A bulk donor with Rashba coupling

In effective atomic units, H = ½p² + 0.6(σ_xp_y − σ_yp_x) − 1/r, with Pauli matrices σ. Enclose E, the lowest level with J_z = L_z + σ_z/2 = 1/2 and even parity in z, in the 3D continuum.

Bounds are rounded outwards (lower ones down, upper ones up). Gaps and percentages come from the printed numbers.

Without the attraction, H₀ has the lowest band ½p² − √((0.6p_y)² + (0.6p_x)²). Its minimum is at |p| = 0.6, where the energy is E₀ = −0.6²/2 = −0.18.

Absorbing the coupling into a matrix gauge field costs at most (0.36 + 0.36)/2, so the diamagnetic inequality gives E ≥ −0.5 − 0.36 = −0.86. Giving 0.31p² to the attraction puts its lowest level in this sector, n = 1, at −0.5/0.62. Then the band of H₀ − 0.31p² starts at −0.6²/0.76 = −9/19. Together, E ≥ −1.2802. From above, the trial function e^(−λr) with nℓ, m, spin = 1s, 0, ↑ has ⟨H⟩ = 0.5λ² − λ, and λ = 1 gives E ≤ −0.5.

To prove E ≥ ε, show that H − ε has no negative eigenvalue. For a share t of the kinetic energy, write H − ε = [t(p² + λ²)/2 − 1/r] + W. The bracket is diagonal in the Sturmians, which are Coulomb functions with the common exponent λ and ⟨1/r⟩ = 1. Its entries are tλn − 1, with n = radial nodes + ℓ + 1, so only the first few are negative. If W ≥ 0, then W ≥ WP(PWP)⁻¹PW for any projector P (Aronszajn), and with P on a few Sturmians that leaves a finite matrix. For one function φ, with w = ⟨s, Wφ⟩ on each Sturmian s, the determinant changes sign, so that one negative eigenvalue is lifted, if ⟨φ, Wφ⟩ + Σw²/(tλn − 1) < 0. Sturmians left out of a table have w = 0.

Take t = 0.57, λ = 1.3 and ε = −0.91. Then the band of H₀ − 0.285p² starts at −0.6²/0.86 = −18/43. That is at least ε + tλ²/2 = −0.42835, so W ≥ 0. For the single Sturmian φ with nℓ, m, spin = 1s, 0, ↑,
  Wφ = [0.559/r + 0.065 + 0.6(σ_xp_y − σ_yp_x)]φ.
The table has each operator's element between s and φ at λ = 1. By scaling, w is their sum with the weights 0.065/1.3 = 0.05 and 0.6, plus 0.559 for s = φ.
s (nℓ, m, spin) | overlap | σ_xp_y − σ_yp_x | w | tλn − 1 | w²/(tλn − 1)
1s, 0, ↑ | 1 | 0 | 0.6090 | −0.259 | −1.432
2s, 0, ↑ | −√2/2 | 0 | −0.03536 | 0.482 | 0.0026
2p, 1, ↓ | 0 | −1 | −0.6000 | 0.482 | 0.7469
The last column and ⟨φ, Wφ⟩ = 0.6090 add up to −0.074 < 0. That lifts the bracket's only negative entry, so E ≥ −0.91.

A mixture φ = Σ c·s does better, at t = 0.5, λ = 1.3 and ε = −0.801. Then the band of H₀ − 0.25p² starts at −0.6²/1 = −0.36. That covers ε + tλ²/2 = −0.3785. With ⟨X⟩ for ⟨s, Xφ⟩ at λ = 1.3,
  w = ⟨s, Wφ⟩ = 0.65·n·c − 0.044⟨1⟩ + 0.6⟨σ_xp_y − σ_yp_x⟩.
s (nℓ, m, spin) | c | ⟨1⟩ | ⟨σ_xp_y − σ_yp_x⟩ | w | tλn − 1 | w²/(tλn − 1)
1s, 0, ↑ | 20 | 15.38 | −8.000 | 7.523 | −0.35 | −161.7
2s, 0, ↑ | 0 | −9.936 | 0 | 0.4372 | 0.3 | 0.64
2p, 1, ↓ | 8 | 12.308 | −21.394 | −2.978 | 0.3 | 29.56
3s, 0, ↑ | −1 | −2.3077 | 4.6188 | 0.9228 | 0.95 | 0.90
3p, 1, ↓ | 0 | −6.154 | 0 | 0.2708 | 0.95 | 0.077
3d, 0, ↑ | 1 | 2.308 | −6.532 | −2.071 | 0.95 | 4.515
4s, 0, ↑ | 0 | 1.3323 | 0 | −0.05862 | 1.6 | 0.0021
4p, 1, ↓ | 0 | 0 | 2.084 | 1.250 | 1.6 | 0.98
4d, 0, ↑ | 0 | −0.9421 | 0 | 0.04145 | 1.6 | 0.0011
4f, 1, ↓ | 0 | 0 | −1.897 | −1.138 | 1.6 | 0.81
Here Σ cw = 123.6 and the last column sums to −124.2. Their total is negative, so E ≥ −0.801.

Now P takes all Sturmians with n ≤ N. The upper bound is Rayleigh–Ritz's in the same shells, with its own λ, and both are checked in interval arithmetic.
N | functions | λ | t | lower | upper | gap/binding | seconds, given λ
1 | 1 | 1.3 | 0.57 | −0.91 | −0.50 | 0.67 | 0.008
2 | 3 | 1.3 | 0.51 | −0.811 | −0.771 | 0.065 | 0.007
3 | 6 | 1.3 | 0.509 | −0.7977 | −0.7927 | 0.0081 | 0.009
5 | 15 | 1.3 | 0.508 | −0.796324 | −0.796279 | 7.3e-5 | 0.01
7 | 28 | 1.3 | 0.508 | −0.79631218 | −0.79631187 | 5.0e-7 | 0.01
The binding energy obeys 0.61631187 ≤ E₀ − E ≤ 0.61631218, and relative gaps use its lower end. The earlier lower bounds fall short of the best upper one by 10% (diamagnetic inequality), 79% (shared kinetic energy), 18% (one-function projection) and 0.76% (mixture).

Perturbation theory from −1/2 adds −0.36 (ℓ = 1) at second order. Its total, −0.8600, is below the best lower bound by 10% of the binding energy.

Keeping only the lowest angular momenta, at N = 5 and the same λ, with t searched afresh:
max ℓ | its weight in ψ at N = 7 (uncertified) | lower | upper
0 | 0.7115 | −0.893 | −0.49
1 | 0.2695 | −0.808 | −0.779
2 | 0.0168 | −0.79731 | −0.7941
3 | 0.0021 | −0.796392 | −0.79614

The best Ritz function's moments (uncertified), with the first trial's in brackets, are ⟨1/r⟩ ≈ 1.07 (1.00), ⟨r⟩ ≈ 1.38 (1.50), ⟨σ_xp_y − σ_yp_x⟩ ≈ −0.874 (0) and ⟨σ_z⟩ ≈ 0.457 (1.00).

Other levels, bounded the same way:
sector | level | lower | upper | level − E ≥ | ≤
J_z = 3/2, even in z | 1 | −0.44428 | −0.44425 | 0.35203 | 0.35207
J_z = 5/2, even in z | 1 | −0.35265 | −0.35264 | 0.44366 | 0.44368
J_z = 1/2, odd in z | 1 | −0.35530 | −0.35529 | 0.44101 | 0.44103

The sector's lowest level of H + g(σ_xp_y − σ_yp_x) is concave in g, and its slope is the mean ⟨σ_xp_y − σ_yp_x⟩. So the chords between lower bounds at ±g and E ≤ −0.79631187 enclose that mean.
g | lower at g | lower at −g | mean ≥ | ≤
0.2 | −0.99084241 | −0.64280538 | −0.98 | −0.76
0.02 | −0.81399708 | −0.77903358 | −0.885 | −0.863
0.002 | −0.79806248 | −0.79456598 | −0.8754 | −0.8729